Nine neutrons in the 0h11/2 shell with a schematic force: bounds on the lowest I = 15/2 level

Nine neutrons occupy one j = 11/2 orbit, a finite basis of 12 states. In MeV,
H = n₀ − n₂ − 2 n₄ − 3 n₆ + 3 n₈ − 2 n₁₀,
where n_J counts the pairs of angular momentum J = 0, 2, …, 10. Bound E, the lowest of the two levels with total spin I = 15/2.

Bounds are rounded outwards (lower ones down, upper ones up). Gaps and percentages come from the printed numbers.

⟨H⟩ depends only on the mean n_J ≥ 0, so minimizing it under any conditions that every state obeys bounds E from below. There are 9·8/2 = 36 pairs, so E ≥ 36·(−3) = −108. Written as a sum over pairs, I² fixes X = 6 n₂ + 20 n₄ + 42 n₆ + 72 n₈ + 110 n₁₀ at I(I + 1) + 9·7·j(j + 1) = 255/4 + 9009/4 = 2316. These sum rules give −96.18, at n₆ = 411/17 and n₁₀ = 201/17.

The square of the rank-k multipole operator (k = 2, …, 11) can't be negative. Recoupled into pairs, it is G_k = 9 + 2 Σ R_k(J) n_J ≥ 0, with R_k(J) = −12{11/2 11/2 J; 11/2 11/2 k} (a 6j symbol). The three holes form pairs too. In a channel of w = 2J + 1 states, reordering the operators counts h_J = n_J + w(1 − 2·9/12) ≥ 0 of them, so n₀ ≥ 1/2, n₂ ≥ 5/2, n₄ ≥ 9/2, n₆ ≥ 13/2, n₈ ≥ 17/2 and n₁₀ ≥ 21/2. With v particles unpaired (the seniority), the quasi-spin Casimir gives n₀ = (9 − v)(5 − v)/24. Only v = 3 occurs here, so n₀ = 1/2.

Of these 17 inequalities the minimum violates nine. Each step imposes the violated one that raises the bound most. Only the closest runners-up are named, and bounds come from the unrounded minima.
1. Imposing n₈ ≥ 17/2 gives E ≥ −48.93, at n₆ ≈ 19.43, n₈ = 17/2 and n₁₀ = 549/68. In its place, G₄ (which was −6.5) would give −78.36, G₅ (which was −15) would give −82.37 and G₉ (which was −9.8) would give −83.69.
2. G₂ = 9 + (10010 n₀ + 7562 n₂ + 2690 n₄ − 2590 n₆ − 5110 n₈ − 550 n₁₀)/5005 is −10.6 there. Imposing G₂ ≥ 0 gives E ≥ −37.09, at n₄ ≈ 8.95, n₆ ≈ 7.58, n₈ = 17/2 and n₁₀ ≈ 10.97. In its place, n₁₀ ≥ 21/2 would give −39.00, G₉ (which was −7.5) would give −39.36 and n₂ ≥ 5/2 would give −42.61.
3. Imposing n₀ ≥ 1/2 gives E ≥ −36.33, at n₀ = 1/2, n₄ ≈ 7.78, n₆ ≈ 8.32, n₈ = 17/2 and n₁₀ ≈ 10.90. In its place, n₂ ≥ 5/2 would give −37.02.
4. G₉ = 9 − (646646 n₀ − 260338 n₂ + 35853 n₄ + 250705 n₆ + 53767 n₈ + 1859 n₁₀)/323323 is −0.790 there. Imposing G₉ ≥ 0 gives E ≥ −36.24, at n₀ = 1/2, n₂ ≈ 3.03, n₄ ≈ 2.05, n₆ ≈ 11.27, n₈ = 17/2 and n₁₀ ≈ 10.65. In its place, n₂ ≥ 5/2 would give −36.26.
5. Imposing n₄ ≥ 9/2 gives E ≥ −35.85, at n₀ = 1/2, n₂ ≈ 1.90, n₄ = 9/2, n₆ ≈ 9.75, n₈ = 17/2 and n₁₀ ≈ 10.85. In its place, G₅ (which was −2.2) would give −35.93.
6. Imposing n₂ ≥ 5/2 gives E ≥ −34.34, at n₀ = 1/2, n₂ = 5/2, n₄ = 9/2, n₆ = 601/68, n₈ = 17/2 and n₁₀ = 759/68.
Now all 17 hold, and G₂ and G₉ are no longer tight. The linear program's multipliers give a certificate, in which no term after the first is negative in this sector. Using Σ n_J = 36,
H = −2335/68 + (189/34) h₈ + (157/34) h₀ + (45/34) h₄ + (43/17) h₂ + (1/68) (X − 2316) ≥ −2335/68.
Leaving out one group at a time, the linear program falls to −43.28 without the hole pairs, and can spare seniority, the even-rank G_k or the odd-rank G_k.

Trial states in this sector bound E from above. One of greatest G₂, with n_J ≈ 0.50, 3.40, 4.53, 7.20, 8.90, 11.47, gives E ≤ −29.80. The best I = 15/2 vector in 7 determinants (8 ms), with n_J ≈ 0.50, 2.98, 4.51, 8.08, 8.52, 11.41, gives E ≤ −33.00. The best vector's excess of 1.34 MeV over −34.34 comes from the certificate's terms (multiplier times value in the unrounded state), led by (43/17)·0.475 for h₂ (90%) and (189/34)·0.0203 for h₈ (8%).

For O of the form a†a†a† (T1) or a†a†a (T2), the three-body terms of O†O + OO† ≥ 0 cancel, which leaves 28 matrix conditions on the n_J, of size ≤ 6. Step 6 violates two, above all T2 at rank 7/2. That one implies −145 n₀ + 164 n₂ + 114 n₄ − 79 n₆ + 39 n₈ − 44 n₁₀ ≥ 0, where step 6 has −7.3, and this cut alone gives −34.30. With all 28, a minimum (uncertified) has n_J ≈ 0.50, 2.50, 4.64, 8.65, 8.50, 11.21.
conditions | E ≥ | gap | time
sum rules | −96.18 | 1362% | <1 ms
linear program | −34.34 | 29% | 2 ms
+ T1 | −34.34 | 29% | 20 ms
+ T2 | −34.16 | 25% | 50 ms
Gaps to the upper bound are shares of the 4.64 MeV of binding below −28.36, the mean energy of all states. So −34.16 ≤ E ≤ −33.00 MeV, with the lower bound from the T2 row, whose own certificate isn't printed.

Nearby spins have these numbers of levels, two lower bounds and upper bound.
I | levels | linear program | + T1, T2 | E ≤
7/2 | 1 | −34.87 | −34.68 | −26.21
9/2 | 2 | −34.92 | −34.59 | −30.71
11/2 | 2 | −34.75 | −34.47 | −30.64
13/2 | 1 | −34.56 | −34.33 | −31.89
15/2 | 2 | −34.34 | −34.16 | −33.00
17/2 | 1 | −34.09 | −33.96 | −30.92
19/2 | 1 | −33.81 | −33.75 | −28.29
21/2 | 1 | −33.50 | −33.43 | −22.96
A further trial vector, of unrestricted spin, puts the ground state at or below −34.31. Run on all 12 possible spins, listed or not, the linear program leaves I ≤ 15/2 for it, the least bound among the rest being −34.09 at I = 17/2. Adding T1 and T2 leaves I ≤ 13/2, the least bound among the rest being −34.16 at I = 15/2.